The Hartree–Fock weight in chloroprene, from energy moments

Chloroprene, C₄H₅Cl, is the planar all-trans zigzag CH₂–C(Cl)–CH–CH₂, numbered 1 to 4 in that order, with Cl5 on C2. Its chain bonds lie in the yz plane at ±30° to +y, with the even atoms towards +z, and all its angles are 120°. It has C1–C2 = 1.35, C2–C3 = 1.47, C3–C4 = 1.35, C2–Cl5 = 1.75 and C–H = 1.09 Å. Ĥ is the Coulomb Hamiltonian of 6 π electrons (40 more are frozen) in 5 orbitals: π₁² π₂² π₃² of Hartree–Fock (RHF) in cc-pVDZ, and the 2 virtual π combinations closest to the STO-3G space. Its rounded integrals define a finite-basis problem, not the continuum one. Energies are in mEh, with totals counted from E(RHF) = −613.849 Eh. The Fock levels are π₁ −523 (53% on Cl5), π₂ −417 (40% on Cl5), π₃ −328 (35% on C1), π₄ 201 (34% on C1) and π₅ 358 (34% on C3). Percentages are uncertified weights of orbitals on atoms and, below, of vectors in excitations i → a of the RHF determinant (only the largest are listed).

ψ is the lowest of 50 ¹A′ states (in Cs), with energy E₀. Bound w = |⟨Φ|ψ⟩|², for the RHF determinant Φ, from its Lanczos coefficients a_k (diagonal) and b_k, which encode its energy moments, and a sharp floor under the second level. Bounds are rounded outwards. Widths are taken from the printed bounds; other table entries, intermediate steps and diagnostics use unrounded values.

As exceptions, (V/D)², the share of the variance and the share of the slack come from the printed numbers.

The second ¹A′ level (25% π₂ → π₄), rounded down, is β = 280. A verified Cholesky factorization of Ĥ − β plus a rank-one term proves that only ψ lies below it (this step needs the whole matrix, and is not timed below). So w is Φ's whole weight below 280. These are the heaviest excitations in ψ, each with the norm V and mean energy D of its part of ĤΦ, and the first-order weight (V/D)² (all uncertified):
excitation | coupling V | energy D | (V/D)² | weight in ψ
π₃² → π₄² | 85 | 590 | 0.021 | 0.024
π₂ π₃ → π₄ π₅ | 93 | 1020 | 0.0083 | 0.019
π₁ π₃ → π₄ π₅ | 73 | 1101 | 0.0044 | 0.010
π₃² → π₅² | 63 | 902 | 0.0049 | 0.0038
π₂² → π₄² | 44 | 880 | 0.0025 | 0.0027

Their V² make up 73% of the variance, b₁² = 192.48². With a₁ = 0, Cantelli's inequality gives w ≥ 280²/(280² + 192.48²) ≈ 0.679. Next, a₂ = 725.82, so the Ritz values are 362.91 ∓ √(362.91² + 192.48²) = −47.88 and 773.70. As E₀ is below the first, averaging (Ĥ − 773.70)² in Φ gives w ≤ (192.48² + 773.70²)/821.58² ≈ 0.942 (Gauss). For the other side, the pivots of the Lanczos matrix minus β start from d₁ = −280, with d₂ = 725.82 − 280 + 192.48²/280 = 578.1. Closing the chain with a* = β + b₂²/d₂ = 280 + 273.39²/578.1 = 409.3 makes β an eigenvalue, with the levels −59.2, 280 and 914.3 (Gauss–Radau) and the lowest eigenvector (1, −0.3077, 0.1796). No spectrum with these moments has less weight below β (Chebyshev–Markov–Stieltjes), so w ≥ 1/(1 + 0.3077² + 0.1796²) ≈ 0.887.

Repeating this for 6 steps (0.3 ms to find a_k and b_k), the lowest levels also enclose E₀ (Lehmann, Ritz). The last column uses the uncertified w = 0.92769:
k | a_k | b_k | d_k | a* | E₀ ≥ | E₀ ≤ | w ≥ | w ≤ | width/(1 − w)
1 | 0 | 192 | −280 | 148 | −132.4 | 0 | 0.679 | 1 | 4.4
2 | 726 | 273 | 578 | 409 | −59.3 | −47.8 | 0.887 | 0.942 | 0.76
3 | 1232 | 383 | 823 | 458 | −52.7 | −51.5 | 0.9228 | 0.9304 | 0.11
4 | 1184 | 531 | 726 | 668 | −52.13 | −51.91 | 0.9266 | 0.9284 | 0.025
5 | 1723 | 678 | 1055 | 716 | −52.023 | −51.979 | 0.92753 | 0.92796 | 0.0059
6 | 1197 | 500 | 482 | 798 | −52.0102 | −52.0006 | 0.92766 | 0.92778 | 0.0017

At k = 3, 64% of the slack is in the lower bound, whose spectrum puts 0.018 at 280. The true second level has 0.0014, and the heaviest excited levels have 0.022 at 539 (27% π₃² → π₄²), 0.026 at 664 (26% π₂² → π₄²) and 0.0039 at 809 (17% π₃² → π₄ π₅), uncertified. Lowering β to 114 or 14 would leave w ≥ 0.908 or 0.830. Knowing E₀ = −52.01 would give Eckart's w ≥ 280/332.01 ≈ 0.843, and Gordon's w ≤ 1/(1 + (52.01/192.48)²) ≈ 0.932, and then [0.9209, 0.9284] at k = 2, [0.92704, 0.92783] at k = 3 and [0.92759, 0.92775] at k = 4.

Varying C2–Cl5, with new orbitals each time:
C2–Cl5 | b₁ | a₂ | b₂ | β | w ≥ (Cantelli) | w at k = 2 | w later | heaviest excitation
1.50 Å | 192 | 748 | 297 | 279 | 0.679 | [0.885, 0.945] | [0.9284, 0.9308] at k = 4 | 2.1% π₃² → π₄²
1.75 Å | 192 | 726 | 273 | 280 | 0.679 | [0.887, 0.942] | [0.9266, 0.9284] at k = 4 | 2.4% π₃² → π₄²
1.90 Å | 193 | 720 | 268 | 279 | 0.676 | [0.887, 0.941] | [0.9259, 0.9275] at k = 4 | 2.4% π₃² → π₄²
2.10 Å | 194 | 716 | 265 | 278 | 0.673 | [0.886, 0.940] | [0.9252, 0.9264] at k = 4 | 2.4% π₃² → π₄²